Random springs in a harmonic face-centred cubic lattice: the zero-point energy

Atoms of mass 1 on an infinite face-centred cubic lattice move in three dimensions. A spring along the unit vector d costs ½K(d·(x_i − x_j))², with K = 1 to first neighbours (6 springs per atom). Independently, with probability 1/2, each spring has its stiffness multiplied by 4.
Bound the quantum ground-state energy per atom, e, with ħ = 1.

Bounds and ranges, including those in percent, are rounded outwards (lower ends down, upper ends up). Gaps and other percentages come from the printed bounds.

Let ξ = 1 or 4 be the factor on a spring's stiffness, so that ξ_k = ⟨ξᵏ⟩ = 5/2, 17/2, 65/2, 257/2. With D the force-constant matrix in mass-weighted coordinates, e = ½ tr √D per atom. This is 2.8920 to 2.8927 if every ξ = 1, and 5.7841 to 5.7853 if every ξ = 4. It is jointly concave in the ξ's and, as a trace norm, jointly convex in their square roots. By Jensen's inequality, the uniform crystal with ξ = 5/2 gives e ≤ 4.574, and that with ξ = 9/4 = ⟨√ξ⟩² gives e ≥ 4.338. The latter is also the energy of two pure domains, up to rounding.

At most μ₀ = 3 modes per atom can have ω > 0. The moments μ_k = tr Dᵏ per atom are sums over closed walks on the springs. Staying on one has the weight K(1/m_i + 1/m_j), and stepping to another at the same atom ±K/m times the cosine of their angle. Using one spring j times brings a factor ξ_j:
μ₁ = 12ξ₁ = 30
μ₂ = 24ξ₂ + 36ξ₁² = 429
μ₃ = 48ξ₃ + 216ξ₁ξ₂ + 78ξ₁³ = 29475/4
μ₄ = 96ξ₄ + 576ξ₁ξ₃ + 306ξ₂² + 1020ξ₁²ξ₂ + 111ξ₁⁴ = 2236287/16

Now 2e sums ω over the modes, and μ_k sums ω²ᵏ. By Hölder's inequality, e ≤ ½√(μ₀μ₁) ≤ 4.7435 and e ≥ ½√(μ₁³/μ₂) ≥ 3.9666. Polynomials that are nonnegative for ω ≥ 0 and have no odd power beyond ω, summed over the modes, do better:
(ω − 2)²(ω − 4)²(ω² + 12ω + 44) = ω⁶ − 48ω⁴ + 1200ω² − 3456ω + 2816 ≥ 0, so 6912e ≤ 2816μ₀ + 1200μ₁ − 48μ₂ + μ₃, or e ≤ 4.5175.
ω(ω − 3)²(ω − 5)²(79ω³ + 1264ω² + 7201ω + 15360) = 79ω⁸ − 5597ω⁶ + 145549ω⁴ − 2066175ω² + 3456000ω ≥ 0, so 6912000e ≥ 2066175μ₁ − 145549μ₂ + 5597μ₃ − 79μ₄, or e ≥ 4.3035.

Such polynomials with n double roots need the moments up to μ_2n, and the best roots are Gauss nodes. The moments are exact, from an expansion in the fluctuations of ξ with the listed number of terms.
n | μ_2n/μ_(2n−1) | terms | e ≥ | e ≤ | gap/upper bound | seconds from n − 1 to n
2 | 19.0 | 3567 | 4.337 | 4.503 | 3.7% | 0.01
3 | 21.0 | 77241 | 4.422 | 4.476 | 1.2% | 0.2
4 | 22.0 | 1605777 | 4.4471 | 4.4689 | 0.49% | 6
In all, 4.4471 ≤ e ≤ 4.4689.

The random mixture lies 2.4% to 3.1% above two pure domains. At other probabilities, with n = 3:
probability | μ₁ | μ₂ | e ≥ | e ≤ | excess over domains
0.1 | 15.6 | 120.84 | 3.188 | 3.237 | 0.1% to 1.8%
0.25 | 21 | 224.25 | 3.666 | 3.722 | 1.3% to 3.0%
0.75 | 39 | 674.25 | 5.121 | 5.164 | 1.1% to 2.1%
0.9 | 44.4 | 840.84 | 5.512 | 5.547 | 0.2% to 1.0%